18 particles with the Riesz repulsion 1/r² in a periodic 3D cell

18 identical classical particles lie in a periodic cell of volume 18, which is a cube. They and their images interact by v(r) = 1/r², in a uniform neutralizing background. Enclose e₀, the least value of the energy per particle e.

Bounds are rounded outwards (lower ones down, upper ones up). Gaps come from the printed bounds.

The edges are 2.621, 2.621, 2.621, and the wave exp(2πik·x) with indices (n₁ n₂ n₃) has k² = q/6.868, where q = n₁² + n₂² + n₃². Take Ewald's split v = s + w with s = ∫ exp(−τr²) dτ over τ > π, and let a hat denote the Fourier transform. Then e = b + ½ Σ s(r) + ½ Σ m ŵ(k). The first sum is over a particle's partners and images, averaged over particles, and the second over k ≠ 0, with m = |Σ exp(2πik·x)|²/324. The constant is b = [−ŝ(0) − w(0)]/2 = −4.7124. Both sums are nonnegative, so e₀ ≥ −4.713.

A Bravais lattice fits if its reciprocal basis has integer indices with determinant ±18. The best found are:
basis | q | first three r (partners) | ½ Σ s | ½ Σ m ŵ | e, at most
(1 −1 −2) (0 3 0) (2 −1 2) | 6, 9, 9 | 0.977 (2), 1.06 (2), 1.09 (2) | 0.11702 | 0.10840 | −4.486
(1 2 1) (0 2 −2) (2 −1 −2) | 6, 8, 9 | 0.966 (2), 1.03 (2), 1.146 (2) | 0.121 | 0.111 | −4.480
(1 1 2) (0 3 0) (3 0 0) | 6, 9, 9 | 0.977 (4), 1.235 (6), 1.31 (4) | 0.127 | 0.112 | −4.473
(1 −1 −2) (0 2 −2) (3 0 0) | 6, 8, 9 | 0.966 (2), 0.977 (2), 1.201 (2) | 0.131 | 0.115 | −4.466
The best of 304 numerical descents is lower by 0.016. A particle's nearest partners average 0.44 at 0.91, 2.67 at 1.07, 4 at 1.11, 2.67 at 1.13, 1.33 at 1.31 and 2.67 at 1.36, and its verified energy gives e₀ ≤ −4.502.

Following Delsarte and Yudin, move a function g(x) = Σ g_k cos(2πk·x)/18 from the first sum to the second. Both stay nonnegative if g lies below s summed over images and g_k ≥ −ŵ(k), and the bound rises by [g₀ − g(0)]/2. Linear programs find g, and Taylor bounds on boxes prove the inequality. Gaps are relative to the 0.210 between b and the upper bound. Unused waves have g_k = 0, so their ½ Σ m ŵ is dropped, which is listed for the best trial on the same scale. The relaxed (dual) optimum can give an unused wave an impossible m ≤ −0.002, and the first with k² < 5.5 is named.
q up to | waves | lower bound | gap | dropped | violated | seconds
2 | 18 | −4.695 | 92% | 44% | m(1 1 1) = −0.56 | 0.2
5 | 56 | −4.628 | 60% | 43% | m(2 1 1) = −0.019 | 0.2
8 | 92 | −4.616 | 54% | 14% | m(3 1 1) = −0.090 | 0.3
16 | 256 | −4.543 | 20% | 0.11% | m(3 2 2) = −0.035 | 0.5
25 | 514 | −4.539 | 18% | under 0.1% | m(5 1 0) = −0.0077 | 0.98
33 | 798 | no gain | – | under 0.1% | m(4 3 3) = −0.011 | 0.8
So −4.539 ≤ e₀ ≤ −4.502.

Some waves of the best certificate, with m averaged over those related by symmetry (uncertified; 0 means zero within the solvers' tolerance):
indices | number | q | k | ŵ | ŵ + g_k | m, relaxed | m, trial
(1 0 0) | 6 | 1 | 0.382 | 2.79 | 2.83 | 0 | 0
(1 1 0) | 12 | 2 | 0.540 | 1.03 | 0.998 | 0 | 0.0018
(1 1 1) | 8 | 3 | 0.661 | 0.464 | 0.405 | 0 | 0.0002
(2 0 0) | 6 | 4 | 0.763 | 0.230 | 0.162 | 0 | 0.00064
(2 1 0) | 24 | 5 | 0.853 | 0.120 | 0.0578 | 0 | 0
(2 1 1) | 24 | 6 | 0.935 | 0.0643 | 0.013 | 0 | 0.025
(2 2 0) | 12 | 8 | 1.079 | 0.0199 | 0 | 0.40 | 0.36
(2 2 1) | 24 | 9 | 1.145 | 0.0113 | 0 | 0.15 | 0.11
(3 0 0) | 6 | 9 | 1.145 | 0.0113 | 0 | 0.014 | 0
(3 1 0) | 24 | 10 | 1.207 | 0.00648 | 0 | 0.19 | 0.13
(3 1 1) | 24 | 11 | 1.266 | 0.00376 | 0.0015 | 0 | 0.098
(2 2 2) | 8 | 12 | 1.322 | 0.00219 | 0.0076 | 0 | 0.0097
Over all waves, and from unrounded values, the trial's ½ Σ (ŵ + g_k) m is 59% of the gap, with 30% from (1 1 0), and its pairs' s − g is the rest.

The infinite fcc crystal has e = −4.537. That lies within the enclosure, so no frustration is proved.